Testing second-order perturbation theory for a three-term power-law potential in two dimensions

(a) A particle in two dimensions has H = −∇² + V with V = r²/5 + r/10 − 3/r (ħ²/2m = 1). E₀ is its lowest energy with angular momentum ℓ = 1. Let C be the energy through second order in P = r²/5 + r/10. First order is too high and the second-order term is negative, which suggests E₀ ≥ C. Prove or refute this.
(b) As in (a), with V = r²/5 + 2r/3 − 3/r and P = r²/5 + 2r/3.

Bounds are rounded outwards (lower ones down, upper ones up), and in the proof C is rounded towards E₀. Gaps and percentages come from the rounded numbers as printed.

(a) Writing ψ = re^(iθ)f(r) makes f a radial function in 4 dimensions, with ∇²f = f″ + 3f′/r and weight r³.

Without P the state is φ = e^(−r), at energy −1. Averaging over the normalized φ², ⟨rⁿ⁺¹⟩/⟨rⁿ⟩ = (n + 4)/2, so ⟨r⟩ = 2, ⟨r²⟩ = 5, ⟨r³⟩ = 15, ⟨r⁴⟩ = 105/2 and ⟨r⁵⟩ = 210. Then the first order is ⟨r²/5 + r/10⟩ = 1 + 1/5 = 6/5. The correction gφ solves −∇²g + 2g′ = −r²/5 − r/10 + 6/5, and matching powers gives g = −r³/30 − 3r²/20. The second order is
  ⟨g(P − 6/5)⟩ = ⟨−r⁵/150 − r⁴/30 + r³/40 + 9r²/50⟩ = −7/5 − 7/4 + 3/8 + 9/10 = −15/8
so C = −1 + 6/5 − 15/8 = −67/40 = −1.675.

For real W(r), integrating ‖f′ + Wf‖² by parts gives H = A†A + U, with A = d/dr + W and U = V + div W − W², where div W = W′ + 3W/r (it is enough to treat f that vanish near r = 0). As A†A ≥ 0, E₀ ≥ inf U, and a number lies under U if the difference can be written with no negative term. With W = a, U = r²/5 + r/10 − a² + (3a − 3)/r, and inf U is largest near a = 1.27. For W = 3/2,
  div W = 9/(2r) and W² = 9/4
  U = r²/5 + r/10 − 9/4 + 3/(2r)
  r(U + 2/3) = r³/5 + r²/10 − 19r/12 + 3/2 = (r − 3/2)²(r/5 + 59/90) + (2/45)(r − 3/4)² ≥ 0
so E₀ ≥ −2/3 > −0.667. That exceeds C, so the claim is true here.

Upper bound. The mean energy of any trial state is at least E₀. The state f = e^(−ar) has ⟨rⁿ⁺¹⟩/⟨rⁿ⟩ = (n + 4)/(2a), and kinetic energy a². So ⟨H⟩ = a² + 1/a² + 1/(5a) − 2a, which has a minimum near a = 1.41, and a = 3/2 gives E₀ ≤ 9/4 + 4/9 + 2/15 − 3 = −31/180 < −0.172.

A more flexible state does better. Take f = (1 + 2r)φ with φ = e^(−2r), so that f′/φ = −4r. Averaging over the normalized φ², ⟨rⁿ⁺¹⟩/⟨rⁿ⟩ = (n + 4)/4, so ⟨1/r⟩ = 4/3, ⟨r⟩ = 1, ⟨r²⟩ = 5/4, ⟨r³⟩ = 15/8 and ⟨r⁴⟩ = 105/32. Then
  norm = ⟨4r² + 4r + 1⟩ = 5 + 4 + 1 = 10
  kinetic = ⟨16r²⟩ = 20
  potential = ⟨4r⁴/5 + 6r³/5 + 3r²/5 − 119r/10 − 12 − 3/r⟩ = 21/8 + 9/4 + 3/4 − 119/10 − 12 − 4 = −891/40
and E₀ ≤ (20 − 891/40)/10 = −91/400 < −0.227.

So −0.667 ≤ E₀ ≤ −0.227, a gap of 23% of the kinetic energy (1.89). Numerically (uncertified) E₀ ≈ −0.2392. On the same scale the lower bound misses it by 23%, and the upper bounds −0.172 and −0.227 by 3.6% and 0.65%. C = −1.675 lies below the numerical E₀ by 76% of that scale.

(b) Without P the state is φ = e^(−r), at energy −1. Averaging over the normalized φ², ⟨rⁿ⁺¹⟩/⟨rⁿ⟩ = (n + 4)/2, so ⟨r⟩ = 2, ⟨r²⟩ = 5, ⟨r³⟩ = 15, ⟨r⁴⟩ = 105/2 and ⟨r⁵⟩ = 210. Then the first order is ⟨r²/5 + 2r/3⟩ = 1 + 4/3 = 7/3. The correction gφ solves −∇²g + 2g′ = −r²/5 − 2r/3 + 7/3, and matching powers gives g = −r³/30 − 7r²/24. The second order is
  ⟨g(P − 7/3)⟩ = ⟨−r⁵/150 − 29r⁴/360 − 7r³/60 + 49r²/72⟩ = −7/5 − 203/48 − 7/4 + 245/72 = −2863/720
so C = −1 + 7/3 − 2863/720 = −1903/720 < −2.643.

With W = a, U = r²/5 + 2r/3 − a² + (3a − 3)/r, and inf U is largest near a = 1.41. For W = 3/2,
  div W = 9/(2r) and W² = 9/4
  U = r²/5 + 2r/3 − 9/4 + 3/(2r)
  r(U − 1/20) = r³/5 + 2r²/3 − 23r/10 + 3/2 = (1/5)r(r − 1)² + (25/24)(r − 6/5)² + r²/40 ≥ 0
so E₀ ≥ 1/20 = 0.05. That exceeds C, so the claim is true here.

Upper bound. The state f = e^(−ar) has ⟨rⁿ⁺¹⟩/⟨rⁿ⟩ = (n + 4)/(2a), and kinetic energy a². So ⟨H⟩ = a² + 1/a² + 4/(3a) − 2a, which has a minimum near a = 1.55, and a = 3/2 gives E₀ ≤ 9/4 + 4/9 + 8/9 − 3 = 7/12 < 0.584.

A more flexible state does better. Take f = (1 + 13r/6)φ with φ = e^(−13r/6), so that f′/φ = −169r/36. Averaging over the normalized φ², ⟨rⁿ⁺¹⟩/⟨rⁿ⟩ = 3(n + 4)/13, so ⟨1/r⟩ = 13/9, ⟨r⟩ = 12/13, ⟨r²⟩ = 180/169, ⟨r³⟩ = 3240/2197 and ⟨r⁴⟩ = 68040/28561. Then
  norm = ⟨169r²/36 + 13r/3 + 1⟩ = 5 + 4 + 1 = 10
  kinetic = ⟨28561r²/1296⟩ = 845/36
  potential = ⟨169r⁴/180 + 1079r³/270 + 139r²/45 − 161r/12 − 13 − 3/r⟩ = 378/169 + 996/169 + 556/169 − 161/13 − 13 − 13/3 = −9277/507
and E₀ ≤ (845/36 − 9277/507)/10 = 31481/60840 < 0.518.

So 0.050 ≤ E₀ ≤ 0.518, a gap of 20% of the kinetic energy (2.29). Numerically (uncertified) E₀ ≈ 0.5073. On the same scale the lower bound misses it by 20%, and the upper bounds 0.584 and 0.518 by 3.3% and 0.47%. C ≈ −2.6431 lies below the numerical E₀ by 138% of that scale.